Exactly solvable pieces for the spin-1/2 Heisenberg model on the J₁–J₂ body-centred cubic lattice, J = (1, −2/3)

Spins 1/2 sit on the infinite J₁–J₂ body-centred cubic lattice. Its 3D cell has one site (A), and A(1,0,0) is A shifted by (1,0,0) cells. Each cell's seven bonds form two symmetry classes:
class 1, J₁ = 1: A–A(1,0,0), A–A(0,1,0), A–A(0,0,1), A–A(1,1,1) (first neighbours, making a connected net)
class 2, J₂ = −2/3: A–A(1,1,0), A–A(1,0,1), A–A(0,1,1) (second neighbours, making separate nets)
H = Σ J Sᵢ·Sⱼ counts each bond once, with ħ = 1. Bound the ground-state energy per site, e.

Decimal bounds are rounded outwards (lower ones down, upper ones up). Gaps and percentages come from the printed numbers.

Let cₖ be the mean of ⟨S·S⟩ over class k. The classes have 4 and 3 bonds per site, so e = 4c₁ − 2c₂. An operator inequality on a small piece, averaged over its symmetry copies, constrains c₁ and c₂ in any state. Minimizing e under such constraints gives a lower bound. A piece's sites are numbered as listed, and a sum of spins shares its letter with its quantum number.

Single bonds allow −3/4 ≤ c₁, c₂ ≤ 1/4, so e ≥ −7/2, with the optimum c = (−3/4, 1/4).

Stars.
(a) On the eight-arm star {A, A(1,0,0), A(−1,0,0), A(0,1,0), A(0,−1,0), A(0,0,1), A(0,0,−1), A(1,1,1), A(−1,−1,−1)}, K = S₂+…+S₉ and T = S₁+K give S₁·K = (1/2)T(T+1) − (1/2)K(K+1) − 3/8, with minimum −5/2 at (K, T) = (4, 7/2) (next −2 at (3, 5/2), then −3/2 at (2, 3/2)). Its eight bonds of class 1 give 8c₁ ≥ −5/2, which the last optimum's −6 violates.
By c₂ ≤ 1/4 and (a), e = 2(−c₂) + (1/2)(8c₁) ≥ −1/2 − 5/4 = −7/4, now at c = (−5/16, 1/4).

Simplices.
(b) On the triangle {A, A(1,0,0), A(0,0,−1)}, T = S₁+S₂+S₃ gives S₁·S₂ + S₁·S₃ + S₂·S₃ = (1/2)T(T+1) − 9/8, with minimum −3/4 at T = 1/2 (next 3/4 at 3/2). Its bonds 1–2, 1–3 (class 1) and 2–3 (class 2) give 2c₁ + c₂ ≥ −3/4, which the last optimum's −3/8 satisfies.
They gain nothing, as c = (−5/16, 1/4) still satisfies the one inequality kept for these pieces.

Complete multipartite pieces.
(c) On the complete bipartite graph of 2 + 4 sites {A, A(1,1,0), A(1,0,0), A(0,1,0), A(0,0,−1), A(1,1,1)}, K = S₁+S₂, L = S₃+S₄+S₅+S₆ and T = K+L give K·L = (1/2)T(T+1) − (1/2)L(L+1) − (1/2)K(K+1), with minimum −3 at (K, L, T) = (1, 2, 1) (next −2 at (1, 1, 0)). Its eight bonds of class 1 give 8c₁ ≥ −3, which the last optimum's −5/2 satisfies.
They gain nothing, as c = (−5/16, 1/4) still satisfies all 9 inequalities kept for these pieces. The others aren't listed here.

Pieces with weighted inner bonds gain nothing, as c = (−5/16, 1/4) still satisfies all 49 inequalities kept for these pieces, which aren't listed here.

Trial states give upper bounds.
Put A up, reversing with each step along the first, second or third axis. Then 4 of 4 and 0 of 3 bonds are antiparallel, so c = (−1/4, 1/4) and e ≤ −3/2 = −1.5.
On each antiparallel bond, with i up and j down, now apply exp(−2iθ SˣᵢSʸⱼ), and write s = sin θ, u = cos θ. These gates commute, and a partner of spin S shortens a site's mean spin by u^(2S). Summing 2S over a site's partners gives m = 8. With g = uᵐ⁻¹, a gated bond's ⟨S·S⟩ is multiplied by gᵢgⱼ + s(gᵢ + gⱼ), and any other's by u^(2S) for each partner that its ends don't share:
  c₁ = −(1/4)u¹⁴ − (1/2)su⁷
  c₂ = (1/4)u⁸
At s = 0.1, c ≈ (−0.2813, 0.2401) and e ≤ −1.6054.

Each row keeps the pieces above it, except in the last column. Gaps run from the exact fractions above to the −1.6054 of the gated state, relative to its magnitude.
pieces added | inequalities kept for these pieces (the strongest for each left side) | e ≥ | gap | e ≥ from these and single bonds
single bonds | 4 | −3.5000 | 118% | −3.5000
stars | 6 | −1.7500 | 9.0% | −1.7500
simplices | 1 | −1.7500 | 9.0% | −2.5000
complete multipartite pieces | 9 | −1.7500 | 9.0% | −2.0000
pieces with weighted inner bonds | 49 | −1.7500 | 9.0% | −1.7500
The last column also rests on:
  16c₁ + 4c₂ ≥ −4, from weights 2 (1–2, 1–3, 1–4, 1–5, 1–6, 1–7, 1–8, 1–9) and 1 (2–3, 4–5, 6–7, 8–9) on the four-triangle windmill {A, A(1,0,0), A(1,1,1), A(−1,0,0), A(−1,−1,−1), A(0,1,0), A(0,0,−1), A(0,−1,0), A(0,0,1)}
  for simplices, e = 4(−c₂) + 2(2c₁ + c₂) ≥ −1 − 3/2 = −5/2
  for complete multipartite pieces, e = 2(−c₂) + (1/2)(8c₁) ≥ −1/2 − 3/2 = −2
  for pieces with weighted inner bonds, e = 3(−c₂) + (1/4)(16c₁ + 4c₂) ≥ −3/4 − 1 = −7/4
Of the inequalities kept in all rows together, 61 aren't printed above, as no bound in the table needs them.

So −1.7500 ≤ e ≤ −1.6054. The gated state leaves slack 0.0099 in c₂ ≤ 1/4 and 0.2496 in (a). Multiplied by 2 and 1/2, that is 14% and 86% of the gap of 0.1446. With e ≤ −1.6054, single bonds and the lettered inequalities force −0.313 ≤ c₁ ≤ −0.276; c₂ ≥ 0.177. Separable pairs have c₁ ≥ −1/4, so there are entangled bonds in class 1.